Free energy of the spin-½ XXZ model on the dual bow-tie lattice at T = 5

The infinite dual bow-tie lattice has sites A, B and C in each cell (x,y). The bonds are A–B, A–B(1,0), A–C(0,−1), B–C, B–C(−1,0) and their translates, where a bare letter means cell 0. Each site has Pauli matrices X, Y, Z, and H is the sum of XᵢXⱼ + YᵢYⱼ − 2 ZᵢZⱼ over bonds. Bound f = −T ln tr e^(−H/T) per site.

Bounds are rounded outwards (lower ones down, upper ones up). Gaps and their scale Δ come from the printed numbers, and Δ is rounded up.

Cover the lattice with copies of a tile of N sites. The product of their Gibbs states gives Nf ≤ −T ln tr e^(−H_tile/T) + ⟨cut bonds⟩ (Gibbs–Bogoliubov). For a lower bound, put bonds related by H's symmetries in one class, and divide each coupling in the tile by the share of its class that the tiles keep. H is then the mean of that tiling's symmetric images, and as f is concave in H, Nf is at least the scaled tile's free energy.

The tile 1 = B, 2 = C, 3 = A(0,1) has these levels, with Sᶻ = ΣZᵢ/2.
Sᶻ = ±1/2: on ↑↑↓, ↑↓↑, ↓↑↑, [0, 2, 0; 2, 4, 2; 0, 2, 0] gives 2 − 2√3, 0, 2 + 2√3
Sᶻ = ±3/2: −4
The trace is 2e^(4/5) + 2e^(0.293) + 2 + 2e^(−1.093) ≈ 9.802, and the cut bonds average zero, so f ≤ −3.8043. Scaling 1–2 by 4 makes the trace 2e^(2) + 2e^(1.2716) + 2 + 2e^(−3.272) ≈ 23.987, so f ≥ −5.2959.

These are the bounds from the most compact tiles found, with times that leave out that search.
N | bonds kept | f ≥ | f ≤ | time
3 | 2 of 5 | −5.2959 | −3.8043 | 0.02 s
6 | 6 of 10 | −4.7580 | −3.9818 | 0.02 s
9 | 10 of 15 | −4.6366 | −4.0307 | 0.08 s
12 | 15 of 20 | −4.5426 | −4.1034 | 3 s

Now order the sites by y, then x, then letter. Give each a shield, a few earlier sites, and let h be its bonds to earlier sites. By strong subadditivity, f is at least the mean over sites of ⟨h⟩ − T[S(site and shield) − S(shield)]. Each term alone is at least −T ln λmax(R), where R is e^(−h/T) traced over the site.
A has the earlier neighbour C(0,−1), and R = 2.2165. Its shield then grows by C(−1,0), A(−1,0), C(1,−1), C(2,−1).
B has the earlier neighbours A, C(−1,0), A(−1,0), and R has eigenvalues 2.216 (×4), 2.621 (×2), 3.7601 (×2). Its shield then grows by C(1,−1), C(2,−1).
C has the earlier neighbour B, and R = 2.2165. Its shield then grows by A, C(1,−1), C(−1,0), C(2,−1).
So −(5/3) ln(2.2165 × 3.7601 × 2.2165) gives f ≥ −4.87. The Markov entropy decomposition instead minimizes that mean over density matrices that agree wherever their images under H's symmetries overlap, with shields grown to k sites. Its gap to the best tiling's f ≤ −4.1034 is given relative to Δ = 0.874, the most that the best lower bound lets f lie below −T ln 2.
k | unknown averages | f ≥ | gap/Δ | time
1 | 21 | −4.6775 | 66% | 0.2 s
2 | 23 | −4.4943 | 45% | 0.2 s
3 | 49 | −4.3981 | 34% | 0.2 s
4 | 150 | −4.3494 | 28% | 0.4 s
5 | 663 | −4.3389 | 27% | 3 s

These are some uncertified averages in the density matrices that attain those bounds, with a dash where none of them holds the sites.
average | k = 1 | k = 2 | k = 5
⟨XX⟩ on A, B | −0.078 | −0.095 | −0.105
⟨ZZ⟩ on A, B | 0.607 | 0.508 | 0.392
⟨XX⟩ on A, C(0,−1) | −0.124 | −0.081 | −0.117
⟨ZZ⟩ on A, C(0,−1) | 0.346 | 0.413 | 0.370
⟨ZZ⟩ on A, C(−1,0) | 0.891 | 0.382 | 0.185
⟨ZZ⟩ on C(0,−1), C(−1,0) | – | 0.849 | 0.108
⟨ZZ⟩ on A, A(−1,0) | 0.891 | 0.804 | 0.192
⟨ZZ⟩ on C(−1,0), A(−1,0) | 0.891 | 0.364 | 0.262

For comparison, the high-temperature series −T ln 2 − 5T⁻¹ + (10/3)T⁻² + (17/2)T⁻³ is no bound. It is set beside the bounds on f here.
T | k = 4 ≥ | tiles ≤ | series
20 | −14.105 | −14.043 | −14.104
10 | −7.399 | −7.278 | −7.390
5 | −4.350 | −4.103 | −4.264
5/2 | −3.405 | −2.844 | −2.656
5/4 | −3.335 | −2.578 | 1.619